Beyond T2 with three-electron density matrices: the nitrosomethyl anion (H₂CNO⁻) with C–H1 at 1.3 Å, (8e, 7o)

The model geometry is planar Cs, with these bond lengths in Å: C–N 1.31; N–O 1.28; C–H1 1.09; C–H2 1.10. Angles: O–N–C 119°, H1–C–N 119°, H2–C–N 122°. Dihedral: H1–C–N–O 180°. From there C–H1 is set to 1.3 Å, the pieces moving rigidly. H is the Coulomb Hamiltonian of 8 electrons in the 7 natural orbitals of a ¹A′ CASSCF/cc-pVDZ solution, with 8 inner orbitals (8 a′) kept full. This finite model is defined by its integrals in double precision, and its lower bounds say nothing about the continuum.

Orbitals (Cs labels; main atomic weights):
1 (a″): π(N–O); O 2p 79%, N 2p 20%
2 (a′): σ(C–N); N 2p 51%, C 2p 23%
3 (a′): σ(C–H1); H1 1s 50%, C 2p 38%
4 (a″): π(C–N); C 2p 64%, N 2p 29%
5 (a″): π*(C–N, N–O); N 2p 50%, C 2p 36%
6 (a′): σ*(C–H1); H1 1s 46%, C 2p 24%
7 (a′): σ*(C–N); C 2p 38%, N 2p 26%, N 2s 15%

The determinant Φ with occupations |2222000⟩ lies at −168.2123 hartree. E is H's lowest singlet eigenvalue, in millihartree (mEh) from there, and −E will be called the correlation energy. How much of the gap that the two-electron conditions leave do the four three-electron conditions close, and which of them matter?

Energy bounds are rounded outwards (lower ones down, upper ones up). The gaps and percentages that follow come from the printed numbers, except the last sentence's shares, which are rounded to add up to 100%.

⟨H⟩ is linear in the one- and two-electron density matrices (the moments), so its minimum under conditions that every state obeys is a lower bound, here certified in interval arithmetic. The minimizing moments are called the optimum. With annihilators a, occupations n = a†a and their total N, ⟨B†B⟩ ≥ 0 for any linear combination B of monomials aa (D), a†a† (Q) or a†a (G). For aaa (T1) or a†aa (T2), the three-electron terms cancel in ⟨B†B + BB†⟩ ≥ 0. The moments are spin-invariant, and obey the sum rules ⟨X(N − 8)⟩ = ⟨XS_z⟩ = 0 for X = 1 or a†a.

Full CI (254 ¹A′ functions) gives a state Ψ with the leading weights |2222000⟩ 0.937, |2220200⟩ 0.024, |2202020⟩ 0.013, |2121101⟩ 0.0079, |0222200⟩ 0.0034, |2022002⟩ 0.0033. Ψ proves E ≤ −90.1842 and is numerically exact, so a lower bound's gap to that is its own slack. With two-electron moments alone:
conditions | E ≥ | gap | gap over −E | seconds
DQG | −96.63 | 6.4458 | 7.1% | 0.1
DQG+T1 | −92.002 | 1.8178 | 2.0% | 0.3
DQG+T1+T2 | −90.443 | 0.2588 | 0.29% | 1.7

T1 and T2 each ask only that a sum of two squares be positive. With three-electron moments as further unknowns, each square can be held positive alone: ⟨B†B⟩ ≥ 0 for B of type aaa (D3) and a†a†a† (Q3), which add up to T1, and a†aa (E3) and a†a†a (F3), which add up to T2. The sum rules, now also with X = a†a†aa, tie the 56 electron triples to the 28 pairs. The unknowns grow from 353 to 3,871, and the new conditions are matrices of these sizes, by spatial symmetry.
operators | a′ | a″
D3, Q3, spin 1/2 | 56 | 56
D3, Q3, spin 3/2 | 16 | 19
E3, F3, spin 1/2 | 172 | 171
E3, F3, spin 3/2 | 72 | 75

Each line below adds some of them to DQG+T1+T2. An eigenvalue is the least value of a condition's mean square over B with coefficients of norm 1, and the last column has those below −10⁻⁵ of the conditions left out, at the optimum found. That optimum is uncertified. Its three-electron moments do not enter ⟨H⟩ and need not be unique, so one violated inequality can sometimes be mended at no cost, even where the whole condition cannot.
added | E ≥ | gap over −E | share of the DQG+T1+T2 gap closed | seconds | eigenvalues
D3 and Q3 | −90.441 | 0.28% | 0.8% | 44 | E3 −0.0015, F3 −0.0018
E3 | −90.2487 | 0.072% | 75% | 43 | Q3 −0.00037, F3 −0.00051
F3 | −90.2134 | 0.032% | 89% | 44 | D3 −0.00028, E3 −0.00041
E3 and F3 | −90.1912 | 0.0078% | 97% | 50 | –
all four | −90.1908 | 0.0073% | 97% | 54 | –

With D3 and Q3, the optimum violates F3, for example on orbitals 3 [σ(C–H1)], 4 [π(C–N)] and 6 [σ*(C–H1)]. Take B₁ = a†₄↑a†₆↓a₃↓ and B₂ = a†₃↑a†₄↑a₆↑.
rounded mean of | Ψ | optimum
B₁†B₁ = n₃↓(1−n₄↑)(1−n₆↓) = n₃↓ − n₃↓n₄↑ − n₃↓n₆↓ + n₃↓n₄↑n₆↓ | 0.02954 | 0.02978
B₂†B₂ = (1−n₃↑)(1−n₄↑)n₆↑ | 0.00057 | 0.00039
B₁†B₂ = −(1−n₄↑)a†₃↑a†₃↓a₆↓a₆↑ | 0.00378 | 0.00384
In the last column the cross term's size exceeds the Cauchy–Schwarz limit √(0.02978×0.00039) = 0.00341. For B = B₁ − 7B₂, ⟨B†B⟩ = 0.02978 + 49×0.00039 − 14×0.00384 = −0.00487, against 0.00455 in Ψ. T2 lets this pass, because the optimum's ⟨BB†⟩ is about 45, which makes up for it. Imposing this 2×2 block alone gains next to nothing.

With E3, the optimum violates F3, for example on orbitals 1 [π(N–O)], 3 [σ(C–H1)] and 4 [π(C–N)]. Take B₁ = a†₁↑a†₃↑a₃↓ and B₂ = a†₁↑a†₄↑a₁↓.
rounded mean of | Ψ | optimum
B₁†B₁ = (1−n₁↑)(1−n₃↑)n₃↓ = n₃↓ − n₁↑n₃↓ − n₃↑n₃↓ + n₁↑n₃↑n₃↓ | 0.000061 | 0.000021
B₂†B₂ = (1−n₁↑)n₁↓(1−n₄↑) | 0.000002 | −0.000004
B₁†B₂ = −(1−n₁↑)a†₃↓a†₄↑a₃↑a₁↓ | 0.000002 | 0.000035
The last column's −0.000004 for B₂ is already impossible, and the cross term makes it worse. For B = B₁ − B₂, ⟨B†B⟩ = 0.000021 − 0.000004 − 2×0.000035 = −0.000053, against 0.000059 in Ψ. T2 lets this pass, because the optimum's ⟨BB†⟩ is about 0.0024, which makes up for it. Imposing this 2×2 block alone gains next to nothing.

The optima can be compared with Ψ. In this selection, n with no arrow counts both spins, and S is an orbital's spin.
rounded mean of | Ψ | all four | DQG+T1+T2 | DQG
n₁ | 1.992 | 1.992 | 1.992 | 1.991
n₂ | 1.979 | 1.979 | 1.979 | 1.976
n₃ | 1.964 | 1.964 | 1.964 | 1.961
n₄ | 1.935 | 1.935 | 1.935 | 1.927
n₅ | 0.072 | 0.072 | 0.073 | 0.080
n₆ | 0.036 | 0.036 | 0.037 | 0.042
n₇ | 0.021 | 0.021 | 0.021 | 0.023
a†₅↑a†₅↓a₄↓a₄↑ | −0.155 | −0.155 | −0.155 | −0.161
a†₆↑a†₆↓a₃↓a₃↑ | −0.118 | −0.118 | −0.118 | −0.125
a†₇↑a†₇↓a₂↓a₂↑ | −0.060 | −0.060 | −0.060 | −0.069
S₄·S₅ | −0.007 | −0.007 | −0.007 | −0.006
S₂·S₇ | −0.006 | −0.006 | −0.005 | −0.006

So −90.1908 ≤ E ≤ −90.1842. The three-electron conditions divide the gap by about 0.2588/0.0066 = 39, for 32 times the run time. What is left is the sum of the certificate's squares in Ψ. In the one found, before rounding, F3 holds 61%, E3 holds 35% and Q3 holds 4%.